Ising chain of four spins with a uniform cavity mode

With Pauli matrices X, Y, Z, and no cut-off on the quanta, whose energy is the unit,
H = h + a†a + gV(a + a†), g = 0.5,
h = X₁ + X₂ + X₃ + X₄ + 0.25(Z₁Z₂ + Z₂Z₃ + Z₃Z₄),
V = Z₁ + Z₂ + Z₃ + Z₄.
Enclose the lowest energy E.

Bounds are rounded outwards (lower ones down, upper ones up). Gaps come from the printed numbers.

h has the lowest level −4.047. With |A|² = A†A, dropping |a + gV|² leaves h − 0.25V² ≥ −5.324, where
V² = 4 + 2(Z₁Z₂ + Z₁Z₃ + Z₁Z₄ + Z₂Z₃ + Z₂Z₄ + Z₃Z₄).
The bound ignores the commutators
C = [h, V] = −2i(Y₁ + Y₂ + Y₃ + Y₄),
D = [V, C] = −4(X₁ + X₂ + X₃ + X₄),
C†C = 16 + 8(Y₁Y₂ + Y₁Y₃ + Y₁Y₄ + Y₂Y₃ + Y₂Y₄ + Y₃Y₄).

Eigenstates have ⟨[H, Va]⟩ = ⟨(C − V)a − gV²⟩ = 0. Adding cg times this and its adjoint turns the square into |a + g(1 − c)V − gcC|², and leaves h − g²[(1 + c²)V² − c(1 − c)D + c²C†C]. Its lowest level, a lower bound on E for any c, is at least −4.962 at c = 0.15, −4.918 at 0.2, −4.914 at 0.25, −4.992 at 0.3 and −5.704 at 0.4 (near the best of eleven values tried, 6 ms in all). For c = 0.25 the operator is
h − 0.265625V² + 0.046875D − 0.015625C†C = −1.3125 + 0.8125(X₁ + X₂ + X₃ + X₄) − 0.125(Y₁Y₂ + Y₁Y₃ + Y₁Y₄ + Y₂Y₃ + Y₂Y₄ + Y₃Y₄) − 0.28125(Z₁Z₂ + Z₂Z₃ + Z₃Z₄) − 0.53125(Z₁Z₃ + Z₁Z₄ + Z₂Z₄).

The adiabatic bound works with the coordinate q = (a + a†)/2 instead. The zero-point energy of an oscillator of frequency κ gives a†a ≥ (1 − κ²)q² − (1 − κ)/2, and what is left can be minimized at each q. The lowest level of h + qV is concave in q, so it lies above its chords, and its slope is at most 4 in size. At q = 0, ±0.4, …, ±2.4 it is at least −4.047, −4.27, −4.906, −5.866, −7.049, −8.372, −9.779. With κ = 0.1 the worst piece is −2.317 − 2.9575q + 0.99q² − 0.45, at q ≈ 1.494, so E ≥ −4.976. A finer and wider grid gives −4.966 at κ = 0.1, and a coherent state at q = 1.6 gives E ≤ −4.488.

Ritz gives −4.298 with 1 quantum, −4.414 with 2, −4.556 with 4, −4.6478 with 8 and −4.6531887 with 16. From below, E ≥ x if every 16×16 pivot Fₙ = h + n − x − (n + 1)g²VFₙ₊₁⁻¹V is positive, where a completed square shows Fₙ ≥ n/2 for large n. With that and Ritz at 28 quanta, E is in [−4.6531890, −4.6531889] (30 ms). Relative to the shift from h's level (≈ 0.606) the gaps are 111% (square), 43% (commutator) and 52% (adiabatic).

uncertified means | h | V² | D | C†C
lowest level at c = 0 | −3.36 | 7.84 | 14.31 | 7.00
at c = 0.25 | −2.89 | 9.53 | 12.86 | 5.99
Ritz state, with ⟨a†a⟩ ≈ 1.6 | −2.62 | 9.13 | 11.68 | 16.71

As g varies, with the lower bounds on the left:
g | square | commutator (c) | adiabatic (κ) | E | coherent state
0.125 | −4.101 | −4.074 (0.2) | −4.072 (0.95) | [−4.063, −4.062] | −4.046
0.25 | −4.274 | −4.165 (0.2) | −4.148 (0.8) | [−4.117, −4.116] | −4.046
0.375 | −4.625 | −4.363 (0.25) | −4.311 (0.5) | [−4.237, −4.236] | −4.046
0.5 | −5.324 | −4.914 (0.25) | −4.966 (0.1) | [−4.654, −4.653] | −4.488
0.75 | −8.997 | −8.861 (0.1) | −9.232 (0.05) | [−8.752, −8.751] | −8.734
1 | −15.620 | −15.564 (0.03) | −16.013 (0) | [−15.517, −15.516] | −15.511